Local energies for atoms coupled to cavities on a bow tie

The bonds ⟨ij⟩ are 1–2, 1–3, 2–3, 3–4, 3–5, 4–5. N bosonic excitations hop by −Σ t(bᵢ†bⱼ + bⱼ†bᵢ). On sites 1, 2, 4 and 5 a two-level atom holds at most one, at energy δ, and elsewhere a cavity holds any number, at energy 0. Enclose the lowest eigenvalue E₀ for
  (a) N = 3; t = 3 on 1–2, 4–5 and 2 elsewhere; δ = −2
  (b) N = 3; t = 1; δ = 2
  (c) N = 3; t = 1; δ = −6

Bounds are rounded outwards (lower ones down, upper ones up). Percentages come from the rounded numbers as printed.

(a) Use the symmetric wavefunction ψ of the N positions, labelled by the sites' occupations. A hop from a site with n bosons then carries a factor n. No off-diagonal element is positive, so by Perron–Frobenius some ground state is nonnegative and has every symmetry. Up to the site permutations (1 4 2 5) and (1 2), the amplitudes (with their weights) are ψ₁ on 11100 (12), ψ₂ on 11010 (24), ψ₃ on 10200 (12), ψ₄ on 10110 (24), ψ₅ on 00300 (1). The weight w counts the configurations that share an amplitude, times N!/Π nᵢ!. H is symmetric for the squared norm Σ wψ², and ⟨H⟩ = Σ wψ(Hψ)/Σ wψ². On the amplitudes, H acts as
  (Hψ)₁ = −4ψ₁ − 4ψ₂ − 4ψ₃
  (Hψ)₂ = −2ψ₁ − 9ψ₂ − 4ψ₄
  (Hψ)₃ = −4ψ₁ − 5ψ₃ − 8ψ₄ − 2ψ₅
  (Hψ)₄ = −4ψ₂ − 4ψ₃ − 10ψ₄
  (Hψ)₅ = −24ψ₃
The row sums are −12, −15, −19, −18, −24, so E₀ ≥ −24 (Gershgorin).

For any positive ψ, the lowest level is a weighted average of the entry-by-entry ratios Hψ/ψ, as the overlap of ψ with that nonnegative ground state shows. So the least ratio is a lower bound (Barta), while ⟨H⟩ is an upper bound. ψ = (2, 2, 4, 3, 6) gives Hψ = (−32, −34, −64, −54, −96), with ratios −16, −17, −16, −18, −16. The least gives E₀ ≥ −18, and ⟨H⟩ = (−768 − 1632 − 3072 − 3888 − 576)/(48 + 96 + 192 + 216 + 36) = −828/49 ≤ −16.8979.

ψ = (5, 6, 10, 9, 14) gives Hψ = (−84, −100, −170, −154, −240), with ratios of about −16.8, −16.67, −17, −17.11, −17.14. The least gives E₀ ≥ −120/7 ≥ −17.1429, and ⟨H⟩ = (−5040 − 14400 − 20400 − 33264 − 3360)/(300 + 864 + 1200 + 1944 + 196) = −9558/563 ≤ −16.9769.

ψ = (24, 28, 49, 44, 70) gives Hψ = (−404, −476, −833, −748, −1176), with ratios of about −16.83, −17, −17, −17, −16.8. The least gives E₀ ≥ −17, and ⟨H⟩ = (−116352 − 319872 − 489804 − 789888 − 82320)/(6912 + 18816 + 28812 + 46464 + 4900) ≤ −16.9798.

Hence −17 ≤ E₀ ≤ −16.9798, a gap of 0.18% of the trial energy's depth below the best unsymmetrized configuration (at −6). Numerically (uncertified) E₀ ≈ −16.9801, so the lower bound has 99% of the slack.

(b) Now
  (Hψ)₁ = 4ψ₁ − 2ψ₂ − 2ψ₃
  (Hψ)₂ = −ψ₁ + 5ψ₂ − 2ψ₄
  (Hψ)₃ = −2ψ₁ + ψ₃ − 4ψ₄ − ψ₅
  (Hψ)₄ = −2ψ₂ − 2ψ₃ + 2ψ₄
  (Hψ)₅ = −12ψ₃
The row sums are 0, 2, −6, −2, −12, so E₀ ≥ −12.

ψ = (1, 1, 2, 1, 5) gives Hψ = (−2, 2, −9, −4, −24), with ratios −2, 2, −4.5, −4, −4.8. The least gives E₀ ≥ −24/5 = −4.8, and ⟨H⟩ = (−24 + 48 − 216 − 96 − 120)/(12 + 24 + 48 + 24 + 25) = −408/133 ≤ −3.0676.

ψ = (2, 1, 7, 3, 20) gives Hψ = (−8, −3, −29, −10, −84), with ratios of about −4, −3, −4.14, −3.33, −4.2. The least gives E₀ ≥ −21/5 = −4.2, and ⟨H⟩ = (−192 − 72 − 2436 − 720 − 1680)/(48 + 24 + 588 + 216 + 400) = −1275/319 ≤ −3.9968.

ψ = (7, 3, 24, 9, 71) gives Hψ = (−26, −10, −97, −36, −288), with ratios of about −3.71, −3.33, −4.04, −4, −4.06. The least gives E₀ ≥ −288/71 ≥ −4.0564, and ⟨H⟩ = (−2184 − 720 − 27936 − 7776 − 20448)/(588 + 216 + 6912 + 1944 + 5041) ≤ −4.0176.

Hence −4.0564 ≤ E₀ ≤ −4.0176, a gap of 0.97% of the trial energy's depth below the best unsymmetrized configuration (at 0). Numerically E₀ ≈ −4.0194, so the lower bound has 95% of the slack.

(c) Now
  (Hψ)₁ = −12ψ₁ − 2ψ₂ − 2ψ₃
  (Hψ)₂ = −ψ₁ − 19ψ₂ − 2ψ₄
  (Hψ)₃ = −2ψ₁ − 7ψ₃ − 4ψ₄ − ψ₅
  (Hψ)₄ = −2ψ₂ − 2ψ₃ − 14ψ₄
  (Hψ)₅ = −12ψ₃
The row sums are −16, −22, −14, −18, −12, so E₀ ≥ −22.

ψ = (2, 5, 1, 2, 1) gives Hψ = (−36, −101, −20, −40, −12), with ratios −18, −20.2, −20, −20, −12. The least gives E₀ ≥ −101/5 = −20.2, and ⟨H⟩ = (−864 − 12120 − 240 − 1920 − 12)/(48 + 600 + 12 + 96 + 1) ≤ −20.0211.

ψ = (3, 10, 2, 4, 2) gives Hψ = (−60, −201, −38, −80, −24), with ratios −20, −20.1, −19, −20, −12. The least gives E₀ ≥ −201/10 = −20.1, and ⟨H⟩ = (−2160 − 48240 − 912 − 7680 − 48)/(108 + 2400 + 48 + 384 + 4) = −1845/92 ≤ −20.0543.

ψ = (22, 75, 13, 29, 8) gives Hψ = (−440, −1505, −259, −582, −156), with ratios of about −20, −20.07, −19.92, −20.07, −19.5. The least gives E₀ ≥ −582/29 ≥ −20.0690, and ⟨H⟩ = (−116160 − 2709000 − 40404 − 405072 − 1248)/(5808 + 135000 + 2028 + 20184 + 64) ≤ −20.0625.

Hence −20.0690 ≤ E₀ ≤ −20.0625, a gap of 0.32% of the trial energy's depth below the best unsymmetrized configuration (at −18). Numerically E₀ ≈ −20.06263, so the lower bound has 98% of the slack.